Anisotropic Rabi model: bounds on ⟨a†a⟩

A doublet (σz = ±1, σ₊ = σ₋† = |↑⟩⟨↓|) couples to an untruncated oscillator a. In units of a's quantum,
H = a†a + 0.1σz + (aσ₊ + a†σ₋) + 0.8(a†σ₊ + aσ₋).
Enclose ⟨a†a⟩ in the lowest of the states that H connects to |0,↑⟩ (no quanta).

Bounds are rounded outwards (lower ones down, upper ones up), and pivots are rounded down. Widths come from the printed numbers.

aσ₋ annihilates |0,↑⟩, and a†σ₋ and a†σ₊ alternately generate |0,↑⟩, |1,↓⟩, |2,↑⟩, |3,↓⟩, |4,↑⟩, …. In this chain d(n) = ⟨n|H|n⟩ and β(n) = ⟨n−1|H|n⟩², counting sites from 0.
|2j,↑⟩: d(2j) = 2j + 0.1, β(2j) = 0.64(2j).
|2j+1,↓⟩: d(2j+1) = (2j+1) − 0.1 = 2j + 0.9, β(2j+1) = 2j+1.
Thus d = 0.1, 0.9, 2.1, 2.9, 4.1, 4.9, 6.1, 6.9, … and β = 0, 1, 1.28, 3, 2.56, 5, 3.84, 7, ….

The lowest state is a trial state for H + εa†a, whose lowest level therefore obeys E(ε) ≤ E(0) + ε⟨a†a⟩. So E(0) is needed from above, and E(±ε) from below. The state ψ = (100, −93, 54, −30, 12, −5, 1) has Σψ² = 22635 and Σdψ² = 1000 + 7784.1 + 6123.6 + 2610 + 590.4 + 122.5 + 6.1 = 18236.7, and the links subtract 2(9300√1 + 5022√1.28 + 1620√3 + 360√2.56 + 60√5 + 5√3.84) ≥ 37015.2, so ⟨H⟩ ≤ (18236.7 − 37015.2)/22635 ≤ −0.8296. Its own value of a†a, (8649 + 5832 + 2700 + 576 + 125 + 6)/22635 ≈ 0.790, is no bound.

For ε = 0.05, d(2j) = 2.1j + 0.1 and d(2j+1) = 2.1j + 0.95. For any weight q > 0, a link can lower the energy by at most qψ(n)² + (β/q)ψ(n−1)², by a completed square. So H ≥ diag R, with R(n) = d(n) − q(n) − β(n+1)/q(n+1) and q(0) = 0. The weights q(2j) = 0.8(2j) and q(2j+1) = 0.8(2j+1) give
R(2j) = 2.1j + 0.1 − 0.8(2j) − 1.25 = 0.5j − 1.15,
R(2j+1) = 2.1j + 0.95 − 0.8(2j+1) − 0.8 = 0.5j − 0.65.
Beyond site 6, R(n) ≥ R(7) = 0.85 ≥ x = −0.7921, so there the pivots of H − x, eliminated inwards by p(n) = d(n) − x − β(n+1)/p(n+1), are at least q(n). From q(7) = 5.6, rounding down:
p(6): 7.1921 − 7/5.6 → 5.9421
p(5): 5.9421 − 3.84/5.9421 → 5.2958
p(4): 5.0921 − 5/5.2958 → 4.1479
p(3): 3.8421 − 2.56/4.1479 → 3.2249
p(2): 2.9921 − 3/3.2249 → 2.0618
p(1): 1.7421 − 1.28/2.0618 → 1.1212
p(0): 0.8921 − 1/1.1212 → 0.0001
All are positive, so E(0.05) ≥ −0.7921.

For ε = −0.05, d(2j) = 1.9j + 0.1 and d(2j+1) = 1.9j + 0.85. The same q gives R(2j) = 0.3j − 1.15 and R(2j+1) = 0.3j − 0.75. Beyond site 6, R(n) ≥ R(8) = 0.05 ≥ x = −0.8716, and from q(7) = 5.6:
p(6): 6.6716 − 7/5.6 → 5.4216
p(5): 5.5216 − 3.84/5.4216 → 4.8133
p(4): 4.7716 − 5/4.8133 → 3.7328
p(3): 3.6216 − 2.56/3.7328 → 2.9357
p(2): 2.8716 − 3/2.9357 → 1.8496
p(1): 1.7216 − 1.28/1.8496 → 1.0295
p(0): 0.9716 − 1/1.0295 → 0.0002
So E(−0.05) ≥ −0.8716.

Hence ⟨a†a⟩ ≥ (−0.7921 + 0.8296)/0.05 = 0.75 and ⟨a†a⟩ ≤ (−0.8296 + 0.8716)/0.05 = 0.84. With more digits in the energies, and ⟨a†a⟩ ≈ 0.793 as the scale:
last site kept | ε | lower | upper | width/⟨a†a⟩
3 | ±0.1 | 0.45 | 1.14 | 0.87
3 | ±0.01 | −1.94 | 3.52 | 6.9
3 | ±0.001 | −26.4 | 28.0 | 69
6 | ±0.1 | 0.72 | 0.88 | 0.20
6 | ±0.01 | 0.770 | 0.816 | 0.058
6 | ±0.001 | 0.63 | 0.95 | 0.40
11 | ±0.1 | 0.72 | 0.88 | 0.20
11 | ±0.01 | 0.785 | 0.801 | 0.020
11 | ±0.001 | 0.7918 | 0.7934 | 0.0020

The curvature −E″(0) ≈ 1.5 adds about 1.5|ε| to the width at small ε, while errors in the energies are divided by |ε|. From the row with last site 11 and ε = ±0.001, 0.7918 ≤ ⟨a†a⟩ ≤ 0.7934.